Necessary and sufficient conditions for the well e^(−r²) + 4e^(−4r²) to bind

In the continuum in three dimensions, H = −∇² − g v(r) (ħ = 1, mass ½), with v(r) = e^(−r²) + 4e^(−4r²). For angular momenta ℓ = 0, 1, 3, 5, 6, 7 and 10, bound the coupling at which the first bound state appears.

Bounds and their coefficients are rounded outwards (lower bounds down, sufficient couplings up). The table of lower bounds and the errors come from the printed numbers.

With t = ln r and λ = ℓ + ½, a sector binds exactly when some w(t), which stands for √r times the radial function, has ∫(w′² + λ²w²) dt < g∫q w² dt, where q = r²v. Hölder's inequality and the sharp Sobolev inequality on the line then require g^p I(p) ≥ C(2λ)^(2p−1), with I(p) = ∫q^p dt and C = p^p Γ(p)²/((p − 1)^(p−1) Γ(2p)) (Glaser–Martin–Grosse–Thirring). p = 1 is Bargmann's condition.

I(1) = ∫ r(e^(−r²) + 4e^(−4r²)) dr = 1, so g ≥ 2λ
I(5/4) = ∫ r^(3/2) (e^(−r²) + 4e^(−4r²))^(5/4) dr ≈ 0.779146, so g ≥ 3.1482λ^(6/5)
I(3/2) = ∫ r²(e^(−r²) + 4e^(−4r²))^(3/2) dr ≈ 0.620596, so g ≥ 3.5100λ^(4/3)
I(2) = ∫ r³(e^(−r²) + 4e^(−4r²))² dr = 0.41, so g ≥ 3.6066λ^(3/2)
I(3) = ∫ r⁵(e^(−r²) + 4e^(−4r²))³ dr = 95/486 ≈ 0.195473, so g ≥ 3.3272λ^(5/3)
I(4) = ∫ r⁷(e^(−r²) + 4e^(−4r²))⁴ dr = 543766442019/5485996880000 ≈ 0.0991190, so g ≥ 3.0580λ^(7/4)
I(6) = ∫ r¹¹(e^(−r²) + 4e^(−4r²))⁶ dr = 7758134017577/277882232040000 ≈ 0.0279188, so g ≥ 2.7088λ^(11/6)
p → ∞ is Hardy's bound. q peaks at r ≈ 0.608, where dq/dr = (2r − 2r³)e^(−r²) + (8r − 32r³)e^(−4r²) vanishes, and q ≤ 0.59248 gives g ≥ 1.6878λ².

The resulting lower bounds on g are:
ℓ | p = 1 | 5/4 | 3/2 | 2 | 3 | 4 | 6 | ∞
0 | 1.00 | 1.370 | 1.392 | 1.27 | 1.04 | 0.909 | 0.760 | 0.421
1 | 3.00 | 5.12 | 6.02 | 6.625 | 6.53 | 6.21 | 5.69 | 3.79
3 | 7.00 | 14.1 | 18.6 | 23.6 | 26.84 | 27.387 | 26.92 | 20.6
5 | 11.0 | 24.3 | 34.0 | 46.5 | 57.0 | 60.4 | 61.674 | 51.0
6 | 13.0 | 29.7 | 42.5 | 59.7 | 75.3 | 80.9 | 83.77 | 71.3
7 | 15.0 | 35.3 | 51.5 | 74.0 | 95.6 | 103.9 | 108.90 | 94.9
10 | 21.0 | 52.9 | 80.7 | 122 | 167 | 187 | 201.8 | 186

As v never rises, the s wave also needs √g ∫√v dr ≥ π/2 (Calogero–Cohn), and ∫√v dr ≈ 1.90023 gives g ≥ 0.68. Martin's s-wave condition is g² ∫v dr ∫r²v dr ≥ 1. Here ∫v dr = 3√π/2 ≈ 2.65868 and ∫r²v dr = 3√π/8 ≈ 0.664670, so g ≥ 0.75.

Any trial w gives a sufficient coupling, the left side's integral over the right's. Calogero's has a kink at r = R, and the Sobolev optimizers are smooth.
ℓ = 0: √min(r/R, R/r) with R = 0.59 gives 1/0.62089, or 1.62. √sech(ln(r/0.57)) gives (3π/8)/0.836269, or 1.4088.
ℓ = 1: min(r/R, R/r)^(3/2) with R = 0.61 gives 3/0.33013, or 9.09. sech(3 ln(r/0.6)/2) gives 4/0.594147, or 6.733.
ℓ = 3: min(r/R, R/r)^(7/2) with R = 0.61 gives 7/0.16152, or 43.4. sech³(7 ln(r/0.61)/6) gives (64/5)/0.467032, or 27.4072.
ℓ = 5: min(r/R, R/r)^(11/2) with R = 0.61 gives 11/0.10549, or 104.3. sech⁵(11 ln(r/0.61)/10) gives (512/21)/0.395243, or 61.6860.
ℓ = 6: min(r/R, R/r)^(13/2) with R = 0.61 gives 13/0.089757, or 144.9. sech⁵(13 ln(r/0.61)/10) gives (6656/231)/0.3430176, or 84.002.
ℓ = 7: min(r/R, R/r)^(15/2) with R = 0.61 gives 15/0.078073, or 193. sech⁸(15 ln(r/0.61)/16) gives (98304/2431)/0.368632, or 109.70.
ℓ = 10: min(r/R, R/r)^(21/2) with R = 0.61 gives 21/0.056079, or 375. sech⁸(21 ln(r/0.61)/16) gives (688128/12155)/0.273783, or 206.78.

A validated node count gives the true thresholds, and relative errors are measured from the middle of its interval. The table has them for the better upper bound and for the best finite p above. Its last columns share out the latter's loss, unless that is negligible, between the two inequalities, in the true state (uncertified).
ℓ | between | upper bound's error | p | its error | Hölder's share | Sobolev's
0 | 1.40515 and 1.40516 | 0.26% | 3/2 | 0.94% | 81% | 19%
1 | 6.6944 and 6.6945 | 0.58% | 2 | 1.0% | 65% | 35%
3 | 27.40272 and 27.40273 | 0.016% | 4 | 0.057% | 80% | 20%
5 | 61.68334 and 61.68335 | 0.0043% | 6 | 0.015% | – | –
6 | 83.9056 and 83.9057 | 0.11% | 6 | 0.16% | 57% | 43%
7 | 109.511 and 109.512 | 0.17% | 6 | 0.56% | 55% | 45%
10 | 206.609 and 206.610 | 0.083% | 6 | 2.3% | 55% | 45%